Temple's bound for an excited level of H₉⁸⁺ as a centred square antiprism

Nucleus 1 (charge 1) is at (0,0,0); nuclei 2–5 (charge 1) are at height z = 4, 2.8 from the z axis, at azimuths 0°, 90°, 180° and 270°; nuclei 6–9 (charge 1) are at height z = −4, 2.8 from the z axis, at azimuths 45°, 135°, 225° and 315°. They are held fixed. An electron in ℝ³, at distances r₁, …, r₉ from them, has H = −½Δ − 1/r₁ − … − 1/r₉ in atomic units. We enclose the lowest level E that transforms like z under D₄d, about the centroid, from a trial function's mean ⟨H⟩ and variance σ².

Bounds are rounded outwards (lower ones down, upper ones up), and gaps come from the printed numbers. Each basis's ⟨H⟩ and Eckart's numerator are rounded up, and ρ and Eckart's denominator down.

The point group D₄d makes the sites within {2–9} equivalent. The distances, which the sums use unrounded, are
site | to 1 | to 2–9 | others' charge/distance, summed
1 | – | 4.88 (×8) | 1.64
2 | 4.88 | 3.96 (×2), 5.6, 8.28 (×2), 9.53 (×2) | 1.34

All trial functions below have E's symmetry. If ρ is at most the next level of that symmetry, then ⟨(H−E)(H−ρ)⟩ ≥ 0, so E ≥ ⟨H⟩ − σ²/(ρ − ⟨H⟩) once ⟨H⟩ < ρ. Birman–Schwinger with N Sturmian shells on each of the 9 sites and a bounded tail certifies these floors under the first three such levels:
N | lowest | second | third | time
2 | −6.73 | −5.02 | −5.02 | 40 ms
4 | −3.39 | −2.41 | −2.26 | 40 ms
6 | −2.42 | −1.90 | −1.71 | 50 ms
8 | −2.13 | −1.71 | −1.54 | 0.1 s
12 | −2.03 | −1.63 | −1.44 | 0.6 s
18 | −2.007 | −1.608 | −1.429 | 5.1 s
So take ρ = −1.61.

As a first trial function u, add up
e^(−0.06rᵢ²) + 10e^(−0.3rᵢ²) + 9e^(−2rᵢ²) for i = 2–5, and its negative for i = 6–9.
With T = −½Δ and V = T − H, normalized u has ⟨T⟩ = 0.314, ⟨V⟩ = 2.225, ‖Tu‖² = 0.474, 2⟨Tu,Vu⟩ = 2.216 and ⟨V²⟩ = 5.622. So ⟨H⟩ is in [−1.911, −1.910] and σ² = ‖Hu‖² − ⟨H⟩² ≈ 0.474 − 2.216 + 5.622 − 3.652, from unrounded integrals, is at most 0.229, which gives E ≥ −1.911 − 0.229/0.3 ≥ −2.68.

Now give each site Gaussians with exponents 0.006×2.5ʲ, j = 0–32 for s, 0–16 for p, 0–7 for d and 2–5 for f, and keep their combinations of that symmetry; the interval integrals take 31 s. Temple uses the Ritz vector, and Lehmann's bound is Temple's maximized over the basis, which grows in j or in angular momentum, whichever gives the smaller σ². The split is the percentage of σ² within 0.15 of a site, from 0.15 to 1.5, and beyond 1.5 (uncertified).
basis | size | ⟨H⟩ | σ² ≤ | split | Temple | Lehmann | its gap/(−E)
s, j≤4 | 5 | −1.877 | 0.224 | 30/47/23 | −2.72 | −2.62 | 37%
sp, j≤4 | 20 | −1.961 | 0.141 | 38/50/12 | −2.37 | −2.12 | 7.9%
sp, j≤7 | 32 | −1.9961 | 0.134 | 84/13/3 | −2.344 | −2.074 | 3.9%
sp, j≤11 | 48 | −1.9977 | 0.0331 | 83/3/14 | −2.084 | −2.050 | 2.6%
sp, j≤16 | 68 | −1.9977 | 0.00840 | 35/11/54 | −2.020 | −2.016 | 0.91%
spd, j≤16 | 92 | −2.00173 | 0.00362 | 78/3/19 | −2.0110 | −2.0102 | 0.42%
spd, j≤21 | 97 | −2.00173 | 0.00114 | 29/10/61 | −2.0047 | −2.0038 | 0.10%
spdf, j≤21 | 117 | −2.002142 | 0.000310 | 92/1/7 | −2.00294 | −2.00288 | 0.037%
spdf, j≤26 | 122 | −2.002142 | 5.44×10⁻⁵ | 54/8/38 | −2.00229 | −2.00228 | 0.0069%
spdf, j≤32 | 128 | −2.0021424 | 2.72×10⁻⁵ | 8/15/77 | −2.002212 | −2.002204 | 0.0031%
In the last row Temple's bound is 2.72×10⁻⁵/0.392 ≈ 6.9×10⁻⁵ under ⟨H⟩, and beats the Sturmian floor −2.007.

Raising the top exponent from 1.4×10⁶ to 1.3×10⁸ divides σ² by 5.7 and lifts Temple's bound by 0.00065, while the unrounded ⟨H⟩ moves by less than 10⁻⁹. In the row sp, j≤7, Lehmann's vector cuts Temple's error, measured from −2.0021424, 4.8-fold although only 50% of it is the wanted state; 48% is the last row's second Ritz state, at −1.60.

Leaving out some of the 128 functions moves the two unrounded bounds as follows:
left out | ⟨H⟩ rises by | Lehmann falls by
j>11 | 7.1×10⁻⁶ | 0.0092
exponents up to 0.015 | 3.3×10⁻⁷ | 1.2×10⁻⁶
p | 0.0027 | 0.012
d | 0.00023 | 0.0012
f | 0.00041 | 0.00061
those on {1} | 0.00040 | 0.00027
those on {2–9} | 0.070 | 0.091

The second level's floor from N = 4, −2.41, is under E itself and can't serve as ρ. With ρ = −1.9 from N = 6, Temple's last gap would be 0.00027 in place of 6.9×10⁻⁵. Lehmann's method with two levels under ρ = −1.43 gives E ≥ −2.002183. Its floor for the second level of this symmetry, with the second Ritz value, puts that level in [−1.60480, −1.60421], which is [0.39734, 0.39798] above E. By Eckart's inequality, at most (⟨H⟩ − E)/(ρ − E) ≤ 4.1×10⁻⁵/0.392 ≤ 0.00011 of the last Ritz vector's squared norm lies outside the true state. Altogether −2.002183 ≤ E ≤ −2.0021424.